A two-dimensional donor in a disc with a magnetic field, a flux line and a Robin wall: Temple and Lehmann bounds

In effective atomic units, H = ½(−i∇ + A)² − 2/r acts in the 2D continuum region r < 1.5, with ∂ψ/∂r = ½ψ at r = 1.5. The vector potential A_φ = ½r + 0.25/r describes a uniform field B = 1 and a line of 0.25 flux quanta at the centre. States go as e^(imφ). The wave function is regular at r = 0. Enclose E, the second level with m = 0. Levels are counted within that sector.

Bounds, including intermediate ones, are rounded outwards (lower ones down, upper ones up). Gaps and percentages come from the printed numbers.

If E < ρ ≤ E₃, the third level, then (H − E)(H − ρ) ≥ 0. That gives Temple's E ≥ ⟨H⟩ − variance/(ρ − ⟨H⟩) whenever ⟨H⟩ < ρ. Here ½(m/r + A_φ)² = 0.03125/r² + 0.125 + 0.125r², so the kinetic energy has angular momentum 1/4. A polynomial with two nodes whose local energy Hψ/ψ is proved to exceed 6.83 shows that E₃ does too. Rounding down, take ρ = 6.8.

Put r = 1.5x and write the radial function as r^(1/4) f(x). On 0 < x < 1,
  Hf = [−64x f″ − 96f′ − (384 − 36x − 81x³)f]/(288x).
The measure is x^(3/2) dx, and f needs f′(1) = ½f(1). The first three basis functions are
  f₁ = 1 + x,  Hf₁ = −(5/3)/x − 29/24 + (1/8)x + (9/32)x² + (9/32)x³
  f₂ = 3x − x²,  Hf₂ = −1/x − 26/9 + (41/24)x − (1/8)x² + (27/32)x³ − (9/32)x⁴
  f₃ = 5x² − 3x³,  Hf₃ = −50/9 + (1/3)x + (37/8)x² − (3/8)x³ + (45/32)x⁴ − (27/32)x⁵
i, j | ⟨fᵢ, fⱼ⟩ | ⟨fᵢ, Hfⱼ⟩ | ⟨Hfᵢ, Hfⱼ⟩
1, 1 | 376/315 | −46743/20020 | 331466789/42007680
1, 2 | 776/693 | −1096189/540540 | ≈6.37406436
2, 2 | 152/143 | −48840247/27567540 | ≈5.23632961
1, 3 | 1304/1287 | −15670469/9189180 | ≈4.67005170
2, 3 | 696/715 | ≈−1.48952832 | ≈4.03706598
3, 3 | 200/221 | −58244111/47616660 | ≈3.61899461

The 2×2 secular equation ε² + 3.68145ε + 1.60517 ≈ 0 has roots −3.1760 and −0.50539 (rounded up), so E ≤ −0.50539. Lehmann's vector, which maximizes the Temple bound, is near
  f = 4f₁ − 5f₂ = 4 − 11x + 5x²,
  Hf = −(5/3)/x + 173/18 − (193/24)x + (7/4)x² − (99/32)x³ + (45/32)x⁴,
with ⟨H⟩ ≈ −0.602 and variance 2.130. Subtracting 2.130/7.402 ≈ 0.288 gives E ≥ −0.890.
The 3×3 secular equation ε³ − 2.850948ε² − 26.72168ε − 16.77391 ≈ 0 has roots −3.4645, −0.69102 and 7.0065 (rounded up), so E ≤ −0.69102. Lehmann's vector is near
  f = 19f₁ − 31f₂ + 10f₃ = 19 − 74x + 81x² − 30x³,
  Hf = −(2/3)/x + 265/24 − (189/4)x + (1775/32)x² − (393/16)x³ + (729/32)x⁴ − (135/16)x⁵,
with ⟨H⟩ ≈ −0.63005 and variance 0.6452. Subtracting 0.6452/7.430 ≈ 0.08684 gives E ≥ −0.7169.

More polynomials close the gap, which is given relative to Δ = E₃ − E ≈ 7.53:
functions | Ritz upper | Temple with Ritz's vector | Lehmann lower | gap/Δ | seconds
2 | −0.50 | −1.06 | −0.89 | 0.052 | 0.002
3 | −0.691 | −0.763 | −0.715 | 0.0032 | 0.003
4 | −0.69884 | −0.70224 | −0.69912 | 3.7e-5 | 0.004
5 | −0.699023 | −0.699107 | −0.699051 | 3.7e-6 | 0.007
7 | −0.6990261871 | −0.6990262182 | −0.6990261960 | 1.2e-9 | 0.01

At ρ = 6.8, raising the lower bound from −0.715 to −0.6990261960 closes 67% of the 3-function gap.

Local-energy bounds on the lowest level at five values of m:
m | lower | upper
1 | −0.5618 | −0.5617
0 | −3.5203 | −3.5202
−1 | −2.2686 | −2.2685
−2 | −1.3496 | −1.3495
−3 | −0.1209 | −0.1208
So E lies above the lowest levels of m = 0, −1 and −2, and below every level of m = 1 and −3.